Rabi-coupled bosons on the ABAB chain at filling 1

Each site of the infinite ABAB chain (sites of two types alternate) holds any number of bosons a and b, with n = n_a + n_b. An A site (1/2 of all) has 2 neighbours, and a B site has 2 neighbours.
H = −Σ_⟨ij⟩ K_ij + Σ u_i, with K_ij = a_i†a_j + b_i†b_j + h.c. and u = 6n_a(n_a − 1) + 6n_b(n_b − 1) + 6n_a n_b − ½(a†b + b†a), to which B sites add 4n.
Bound e, the lowest energy per site at mean density ⟨n⟩ = 1.

Bounds and percentage ranges are rounded outwards (lower ends down, upper ends up). Gaps and other percentages come from the printed numbers.

Anderson's bound writes H as a sum of overlapping cluster Hamiltonians h, each at least its lowest level. A chemical potential handles the density: replacing u by v = u − 2.4n shifts e by −2.4. Each h conserves N = Σ n, so small N can be diagonalized (levels at or near the minimum are rounded down, to certified floors). For the tail of large N, h is bounded by a sum of one-site floors, since ±K_ij ≤ n_i + n_j, and minimizing over the composition, with a†b + b†a ≤ n, gives u ≥ (9/2)n² − (13/2)n before the shift on B.
A bond, from A to B, has h = −K₁₂ + ½v₁ + ½v₂. For N = 0…3 the lowest levels are 0, −1.864, −1.9018, −0.15. For whole n the floor is 2.25n² − 5.45n ≥ 5n − 11.9 on A and 2.25n² − 3.45n ≥ 5n − 7.9 on B, so h ≥ 5N − 19.8, which is at least 0.2 from N = 4 on. So e ≥ 2.4 − 1.9018 ≥ 0.498.

For the star of bonds around an A site, let h be 0.71u − 2.64n at the centre, plus the mean of 0.48u − 1.51n − 1.2K over its 2 neighbours. For N = 0…5 the lowest levels are 0, −3.213, −3.689, −3.6969, −2.8, −1.189. For whole n the floor is 3.195n² − 8.455n ≥ 1.4n − 6.93 on the centre and 1.08n² − 1.955n ≥ 1.4n − 2.39 on each of 2 tips, so h ≥ 1.4N − 11.71, which is at least −3.31 from N = 6 on.
For the star of bonds around a B site, let h be 0.52u − 2.58n at the centre, plus the mean of 0.29u − 1.45n − 0.8K over its 2 neighbours. For N = 0…7 the lowest levels are 0, −1.345, −2.304, −2.9351, −2.9357, −2.589, −1.375, 0.293. For whole n the floor is 2.34n² − 4.68n ≥ 2n − 4.34 on the centre and 0.6525n² − 2.0675n ≥ 2n − 6.33 on each of 2 tips, so h ≥ 2N − 17, which is at least −1 from N = 8 on.
The stars add up to H with u replaced by u − 4.09n, so e ≥ 4.09 + 1/2 × (−3.6969) + 1/2 × (−2.9357) ≥ 0.773.

Trial states bound e from above. The best Gutzwiller product of one-site states that was found has probabilities P(0), P(1), … ≈ 0.034, 0.728, 0.233, 0.005, <0.001, … with |⟨a⟩| = 0.53 and |⟨b⟩| = 0.53 on A, and 0.258, 0.694, 0.048, <0.001, … with |⟨a⟩| = 0.48 and |⟨b⟩| = 0.48 on B. From its unrounded amplitudes, on-site energy 2.164 and hopping −1.018 give e ≤ 1.146. Products of clusters of 2 sites, holding 1/2 of the bonds, give 1.056. A pair gas starts from n = 1 everywhere, each site in its lowest state, with energy 1.5. Exciting a bond to the normalized first-order correction to its two sites costs Δ = 3.780, with matrix element τ = 1.626. Let ψ be the square root of a distribution that excites disjoint bonds with weight y² each, y = 0.31. As ψ ≥ 0 and no off-diagonal element of H is positive, other hops can be dropped, and a bond that is excited with probability w adds at most w(Δ − 2τ/y). The monomer–dimer recursion gives w ≥ 0.07503. With 1 bond per site that adds at most −0.503, so e ≤ 0.997. Matrix-product states of bond dimension 2, 4, 8 and 12 give 0.995, 0.896, 0.890 and 0.888.

In the table, a cluster's bonds first have equal weights within a class, each with its share of its ends. Then each u, n and bond gets its own weight. The chemical potential is optimized for every entry. Sectors up to the listed N are certified one by one, on symmetric states, which hold the lowest level by Perron–Frobenius. Gaps from the reweighted bounds to 0.888 are relative to T = 1.11, the size of the hopping energy in the matrix-product state.
clusters | sites | N ≤ | states in the largest sector | e ≥ (equal) | e ≥ (reweighted) | gap | seconds
bonds | 2 | 18 | 1330 | 0.498 | 0.498 | 35% | 0.4
stars | 3, 3 | 7 | 416 | 0.724 | 0.774 | 10% | 0.5
4 consecutive sites | 4 | 10 | 19448 | 0.774 | 0.811 | 6.9% | 4
5 consecutive sites | 5, 5 | 12 | 147322 | 0.805 | 0.852 | 3.2% | 95

Once averaged over the lattice's symmetries, a state has the same ⟨n⟩, ⟨u⟩ and ⟨K⟩ throughout each class, and reweighting exploits that. The optimum of the equally weighted 5 consecutive sites has these uncertified averages (leaving out a cluster whose bonds' best weights are nearly 0, where any missing share lies):
part | averages | its best share of the class's u or K
α: 2 B sites of degree 1 | ⟨n⟩ = 0.88, ⟨u⟩ = 3.35 | 0.17
β: 2 A sites of degree 2 | ⟨n⟩ = 1.19, ⟨u⟩ = 1.06 | 0.98
γ: 1 B site of degree 2 | ⟨n⟩ = 0.85, ⟨u⟩ = 3.29 | 0.81
2 bonds α–β | ⟨K⟩ = 1.36 | 0.30
2 bonds β–γ | ⟨K⟩ = 1.14 | 0.68
After reweighting, ⟨u⟩ = 3.21 on B sites, ⟨u⟩ = 0.87 on A sites and ⟨K⟩ = 1.19 on bonds. Leaving the weights of n, of u or of the bonds unoptimized gives 0.836, 0.834 or 0.830. With all weights free, also making equivalent sites agree on every P(n) up to n = 4 adds nothing visible. Thus 0.852 ≤ e ≤ 0.888, and the Gutzwiller bound is too high by 23% to 27% of T.

With the hopping scaled by s, using reweighted stars:
s | e ≥ | Gutzwiller e ≤
1/4 | 1.451 | 1.500
1/2 | 1.306 | 1.496
3/4 | 1.073 | 1.369
5/4 | 0.430 | 0.868
3/2 | 0.055 | 0.554
2 | −0.755 | −0.152
As e is concave in s, the true hopping energy at s = 1 is at least (−0.755 − 0.888)/1 = −1.643 and at most (0.888 − 1.306)/0.5 = −0.836.